Rydberg blockade on a 5×2 array, at detuning Δ = 2

10 atoms sit on a square grid of spacing 1:
  1  2
  3  4
  5  6
  7  8
  9 10
A radius of 1.6 blockades 21 pairs: 1–2, 1–3, 1–4, 2–3, 2–4, 3–4, 3–5, 3–6, 4–5, 4–6, 5–6, 5–7, 5–8, 6–7, 6–8, 7–8, 7–9, 7–10, 8–9, 8–10, 9–10. No such pair may be doubly excited. In units of half the Rabi frequency, H = −Σ σˣᵢ − Δk on the allowed configurations, where k counts excited atoms and Δ = 2. Bound the lowest energy E₀.

Bounds, including those on Hψ/ψ, ⟨k⟩ and the cliques' levels, are rounded outwards (lower ones down, upper ones up). Widths come from the printed bounds.

Keeping the blockade only inside the cliques {1,2}, {3,4,5,6}, {7,8,9,10} enlarges the space, which can only lower the energy. Each clique is then a superatom whose drive grows as √size, with lowest level −(2 + √(4 + 4×4))/2 > −3.237 and −(2 + √(4 + 4×2))/2 > −2.733, so E₀ ≥ −2×3.237 − 2.733 = −9.207.

Off-diagonal elements are ≤ 0, so E₀ ≥ min Hψ/ψ for any ψ > 0 (Barta). The N(k) configurations with k excitations leave at most F(k) atoms free to be excited. Take ψ = 0.92ᵏ. Then Hψ/ψ (last column) is lowest for an excited set that leaves the most free:
k | N | such a set | its free atoms | F | −k/0.92 − 2k − 0.92F ≥
0 | 1 | {} | {1…10} | 10 | −9.2
1 | 10 | {1} | {5…10} | 6 | −8.61
2 | 24 | {1,5} | {9,10} | 2 | −8.02
3 | 8 | {1,5,9} | {} | 0 | −9.27
So this ψ gives E₀ ≥ −9.27. From above, ψ = 1.2ᵏ weights the rows by N×1.44ᵏ ≈ 1, 14.4, 49.8, 23.9. The unrounded weights give ⟨k⟩ ≥ 2.084, so E₀ ≤ −(2 + 2/1.2)⟨k⟩ ≤ −7.64.

Now let ψ be any function of k. Barta gives E₀ ≥ −8.57 if every ratio r(k) = ψ(k+1)/ψ(k) has F(k)r(k) ≤ 8.57 − 2k − k/r(k−1). Rounding each down:
  r(0) = 8.57/10 → 0.857
  r(1) = (8.57 − 2 − 1/0.857)/6 → 0.9
  r(2) = (8.57 − 4 − 2/0.9)/2 → 1.173
and finally 8.57 − 6 − 3/1.173 ≈ 0.012 ≥ 0. This is a tridiagonal eigenproblem with squared off-diagonals (k+1)F(k) = 10, 12, 6. Rayleigh's upper bound replaces F(k) by its mean (k+1)N(k+1)/N(k), giving 10, 2²×24/10 ≈ 9.60, 3²×8/24 ≈ 3.00.

Or each excited atom brings its own factor:
atoms | neighbours | factor | true occupation ≈
1, 2, 9, 10 | 1: {2,3,4} | 1.15 | 0.38
3, 4, 7, 8 | 3: {1,2,4,5,6} | 0.43 | 0.01
5, 6 | 5: {3,4,6,7,8} | 1.15 | 0.37
Of the 43 configurations, none is worse than the first of these three:
  {3,7} excited, none free: −4 − 2/0.43 ≥ −8.652
  none excited, all free: −6×1.15 − 4×0.43 ≥ −8.620
  {1,5,9} excited, none free: −6 − 3/1.15 ≥ −8.609
So E₀ ≥ −8.652, against −9.27 with one factor.

Barta's and Rayleigh's bounds, each optimized separately, with parameters counted after symmetry and widths relative to the 2.2594 that driving provably gains below −6:
  ψ(k), from the two tridiagonal eigenvalues (3 parameters): [−8.5640, −7.7965], 34%
  a factor per excited atom (3 parameters): [−8.6155, −8.2548], 16%
  × a function of k (5 parameters): [−8.3404, −8.2573], 3.7%
  × a factor per free atom (7 parameters): [−8.2690, −8.2592], 0.43%
  eigenvector (all 43 configurations): [−8.2595, −8.2594]

Eigenvectors also give E₀ ≥ −7.6992 at Δ = 1.75 and −8.8436 at 2.25. By concavity in Δ, the ground state's ⟨k⟩ lies between 4(8.2594 − 7.6992) = 2.2408 and 4(8.8436 − 8.2594) = 2.3368. So a measurement finds one of the 8 maximum independent sets with probability ≥ ⟨k⟩ − 2 ≥ 0.2408 (numerically 0.45).